Counting the vibrational levels of ¹³⁷Ba²⁺–²⁰Ne

Let ρ = r/(2.9 Å) > 0 be the scaled separation in ¹³⁷Ba²⁺–²⁰Ne, and u = 1/ρ. Without rotation, in cm⁻¹,

H = −B d²/dρ² + V, B = 0.1149, V = −960u⁴ − 1830u⁶ + 990u⁸ + 680u¹⁰.

B belongs to the reduced mass 17.44 daltons. V was fitted to counterpoise-corrected CCSD(T) energies in a diffuse triple-zeta basis from 2.5 to 6.4 Å (rms error 2% of the depth), so its coefficients are not the true long-range constants. The rounded numbers define H, whose continuum starts at 0.

Bound the number N of negative eigenvalues, and the scattering length of this model. All claims are about this model, not about experiment.

Bounds on the scattering length, and figures marked "at least" or "at most", are rounded outwards (lower ones down, upper ones up).

The substitution ψ(ρ) = ρφ(u) turns ⟨H⟩/B into ∫(φ′² + qφ²)du, where bound states have φ(0) = 0, and

q = V/(Bu⁴) ≈ −8355 − 15930u² + 8616u⁴ + 5918u⁶.

The long tail is now a finite well, since q ≥ 0 beyond u ≈ 1.15743. Bargmann's bound is the integral of u|q| over that well, about 5596.43 + 7145.79 − 3452.49 − 2382.63 = 6907.1, so N ≤ 6907.

The curve Au⁶ − Cu⁴ is solvable at zero energy, by u·exp(−√(A/B)u²/2) times Laguerre polynomials, and gains a level each time C/√(AB) passes 3, 7, 11, …. It lies under V for A = 1500 and C = 2661, as 1701 − 3330u² + 990u⁴ + 680u⁶ ≥ 0. Then C/√(AB) = 202.69, so N ≤ 50.

By Sturm's oscillation theorem, N is the number of nodes of the solution of φ″ = qφ that decays into the repulsive wall; it need not vanish at u = 0. Enclose q between staircases and integrate from a point beyond which q ≥ 0. The higher staircase, started with φ = 0, raises H and can only lose nodes. The lower one, started with φ′ = 0, can only gain them. On 5 steps of 0.24, with the phase 0.24√(−q) of each step in units of π:

u | q at most | phase | nodes so far | q at least | phase | nodes so far
1.2 to 0.96 | 4300 | – | 0 | −11100 | 8.05 | 8
0.96 to 0.72 | −11000 | 8.01 | 8 | −13600 | 8.91 | 17
0.72 to 0.48 | −11400 | 8.16 | 16 | −13500 | 8.88 | 26
0.48 to 0.24 | −9200 | 7.33 | 23 | −11500 | 8.19 | 34
0.24 to 0 | −8300 | 6.96 | 30 | −9300 | 7.37 | 41

These staircases give 30 ≤ N ≤ 41. Once the two counts agree, no level crosses zero between the staircases, and the scattering length −2.9φ′(0)/φ(0) Å lies between theirs. Starting from u = 1.3:

steps | N | scattering length (Å) | time
16 | 35 to 39 | no bound | 20 ms
64 | 36 to 37 | no bound | 100 ms
256 | 37 | [142, 720] | 20 ms
1024 | 37 | [254, 367] | 70 ms
4096 | 37 | [291, 320] | 300 ms
16384 | 37 | [301.4, 308.4] | 0.96 s
65536 | 37 | [303.9, 305.7] | 4.0 s

So ¹³⁷Ba²⁺–²⁰Ne has exactly 37 vibrational levels in this model. Bargmann's integral is 187 times that, and the solvable curve has 13 too many. The semiclassical count, the integer part of ∫√(−q)du/π + 1/4 = 37.228, is right. Gribakin and Flambaum's estimate of the length is −265.078 tan 36.7281609π = 304.20 Å, which is not excluded. Some other isotopes, with 65536 steps:

pair | B | semiclassical | N | scattering length (Å)
¹³⁸Ba²⁺–²⁰Ne | 0.1148 | 37.24 | 37 | [274.7, 276.3]
¹³⁶Ba²⁺–²¹Ne | 0.1103 | 37.99 | 37 | [−10112, −9133]
¹³⁸Ba²⁺–²¹Ne | 0.11 | 38.04 | 38 | [1997, 2041]
¹³⁷Ba²⁺–²²Ne | 0.1058 | 38.79 | 38 | [−346.6, −344.4]
¹³⁸Ba²⁺–²²Ne | 0.1057 | 38.80 | 38 | [−390.6, −388.1]

Gaps and ratios use the printed bounds unless stated. Intermediate decimals and uncertified values are each rounded from full precision.